Confinement by zero-point motion across flat valleys

(a) A particle in four dimensions has H = −∇² + V with V = 8x²u² + y²u²/2 + 18z²u² (ħ²/2m = 1). E₀ is its lowest energy. V vanishes along every axis. Show that the spectrum is discrete all the same, and enclose E₀.
(b) As in (a), with V = 8x²u² + 18y²u² + 18z²u².

Bounds are rounded outwards (lower ones down, upper ones up), and the constant 1.018 is rounded down. Percentage gaps come from the rounded numbers as printed.

(a) Split each term 2kx²y² of V into equal halves. One borrows a share s of y's kinetic energy, with −s∂²/∂y² + kx²y² ≥ √(sk)|x|, and the other borrows likewise from x. What is left separates, and −μ∂²/∂x² + g|x| ≥ 1.018(μg²)^(1/3) by the first zero of Ai′. That operator has a discrete spectrum, so H has too.

Let x lend 16/25, y lend 9/25, z lend 16/25 and u lend 4/25 to each term that contains it. Then
  x: μ = 1 − (16/25) = 9/25, g = √((4/25)·4) = 4/5, μg² = 144/625
  y: μ = 1 − (9/25) = 16/25, g = √((4/25)·(1/4)) = 1/5, μg² = 16/625
  z: μ = 1 − (16/25) = 9/25, g = √((4/25)·9) = 6/5, μg² = 324/625
  u: μ = 1 − 3(4/25) = 13/25, g = √((16/25)·4) + √((9/25)·(1/4)) + √((16/25)·9) = 8/5 + 3/10 + 12/5 = 43/10, μg² = 24037/2500
so E₀ ≥ 1.018[(144/625)^(1/3) + (16/625)^(1/3) + (324/625)^(1/3) + (24037/2500)^(1/3)] > 3.90.

Upper bound. Let ψ² be Gaussian with variances (α, β, δ, ε) and mean 0, so that its kinetic energy is 1/(4α) + 1/(4β) + 1/(4δ) + 1/(4ε). Here ⟨V⟩ = 8αε + βε/2 + 18δε. With α = 1/3, β = 5/3, δ = 1/3 and ε = 1/6, E₀ ≤ (3/4 + 3/20 + 3/4 + 3/2) + (4/9 + 5/36 + 1) = 71/15 < 4.74.

So 3.90 ≤ E₀ ≤ 4.74, a gap of 18% of the upper bound.

(b) Let x lend 9/25, y lend 16/25, z lend 16/25 and u lend 4/25 to each term that contains it. Then
  x: μ = 1 − (9/25) = 16/25, g = √((4/25)·4) = 4/5, μg² = 256/625
  y: μ = 1 − (16/25) = 9/25, g = √((4/25)·9) = 6/5, μg² = 324/625
  z: μ = 1 − (16/25) = 9/25, g = √((4/25)·9) = 6/5, μg² = 324/625
  u: μ = 1 − 3(4/25) = 13/25, g = √((9/25)·4) + √((16/25)·9) + √((16/25)·9) = 6/5 + 12/5 + 12/5 = 6, μg² = 468/25
so E₀ ≥ 1.018[(256/625)^(1/3) + (324/625)^(1/3) + (324/625)^(1/3) + (468/25)^(1/3)] > 5.09.

Upper bound. Here ⟨V⟩ = 8αε + 18βε + 18δε. With α = 1/2, β = 1/3, δ = 1/3 and ε = 1/8, E₀ ≤ (1/2 + 3/4 + 3/4 + 2) + (1/2 + 3/4 + 3/4) = 6.

So 5.09 ≤ E₀ ≤ 6.00, a gap of 15% of the upper bound.